Replacing the long-range repulsion in a six-dot piece of the square lattice by a short-range lower bound

The dots, with one orbital each, lie on a square grid:

 1   2
 3   4   5
     6

The six nearest-neighbour bonds are 1–2, 3–4–5, 1–3, 2–4 and 4–6. The Hamiltonian is H = −t Σ hᵢⱼ + U Σ nᵢ↑nᵢ↓ + Σ Vᵢⱼnᵢnⱼ, where hᵢⱼ = Σσ (c†ᵢσ cⱼσ + h.c.) hops along a bond. Here t = 1 and U = 8, so energies are in units of t. The last sum has each pair of dots once. At r spacings apart, Vᵢⱼ is 4/r rounded to 0.01.

E₀ is the lowest energy of this finite extended Hubbard model with four electrons. How much of the repulsion can a short-range model keep, while staying below it as an operator?

Bounds are rounded outwards (lower ones down, upper ones up), and the uniform repulsion W is rounded down. Errors come from the printed numbers.

Up to one-body terms the repulsion is ½Σᵢⱼ Vᵢⱼnᵢnⱼ, with Vᵢᵢ = U. Its rows for inequivalent dots are:
dot 1: 8.00, 4.00, 4.00, 2.83, 1.79, 1.79
dot 2: 4.00, 8.00, 2.83, 4.00, 2.83, 2.00
dot 4: 2.83, 4.00, 4.00, 8.00, 4.00, 4.00
dot 5: 1.79, 2.83, 2.00, 4.00, 8.00, 2.83

Put xᵢ = nᵢ − ρᵢ, with ρ = (0.8, 0.55, 0.55, 0.22, 0.94, 0.94) rounded from the symmetry-averaged density of H's numerical ground state and adjusted so that Σxᵢ = 0; all eigenvalues below are on such neutral vectors. If V − W is positive semidefinite on them, dropping ½x·(V − W)x can only lower the energy. This is Onsager's argument, and it leaves the repulsion W and a one-body potential. The simpler model's ground state, tried in the full H, also gives an upper bound. A uniform on-site W can be as large as V's least eigenvalue, 2.702, whose charge pattern is (0.43, −0.42, −0.42, 0.66, −0.13, −0.13). With W = 2.7, the dropped term's mean in H's numerical ground state is spread over V's eigenvectors as follows.

eigenvalue v | ⟨x²⟩ along it | ½(v − 2.7)⟨x²⟩
2.702 | 0.3934 | 0.0004
3.971 | 0.3160 | 0.201
4.340 | 0.2162 | 0.177
6.000 | 0.2010 | 0.332
7.744 | 0.0749 | 0.189

A small semidefinite program then chooses, for each of two ranges, a W that is positive semidefinite on neutral vectors and makes that mean nearly least, and V − W ⪰ 0 is checked exactly after rounding. The table has one entry of each symmetry class where some W isn't 0.

dot or pair | V | W on-site | W up to one bond
1 | 8.00 | 2.51 | 6.33
2 | 8.00 | 3.49 | 4.73
4 | 8.00 | 1.68 | 3.53
5 | 8.00 | 4.75 | 3.57
1–2 | 4.00 | 0 | 1.65
2–4 | 4.00 | 0 | 0.51
4–5 | 4.00 | 0 | 0.15

Each interacting model's energy is certified by Cholesky factorization in every spin sector, in about 0.02 s. The best determinant found, which breaks spin symmetry with |n↑ − n↓| up to 0.94, gives 12.633, which is 0.479 above the last row's upper bound. Errors are measured from that bound, as shares of this correlation energy.

W | largest eigenvalue of V − W | dropped term's mean in H's state | Σ⟨nᵢ↑nᵢ↓⟩ in the simpler model | E₀ ≥ | E₀ ≤ | lower bound's error
none (Hartree) | 7.74 | 2.521 | 0.70 | 8.095 | 15.074 | 847%
uniform on-site | 5.04 | 0.899 | 0.21 | 11.112 | 12.365 | 218%
on-site | 4.40 | 0.677 | 0.17 | 11.406 | 12.248 | 156%
up to one bond | 2.19 | 0.187 | 0.14 | 11.943 | 12.185 | 44%
all of V | 0.00 | 0.000 | 0.13 | 12.153 | 12.154 | –

Cutting V off in the fluctuations x, while keeping the one-body potential, isn't safe. Taking U alone or U and the bonds' Vᵢⱼ as W leaves least eigenvalues of −5.30 and −3.95 in V − W, and gives energies of about 14.070 and 12.132, the first of which is above E₀.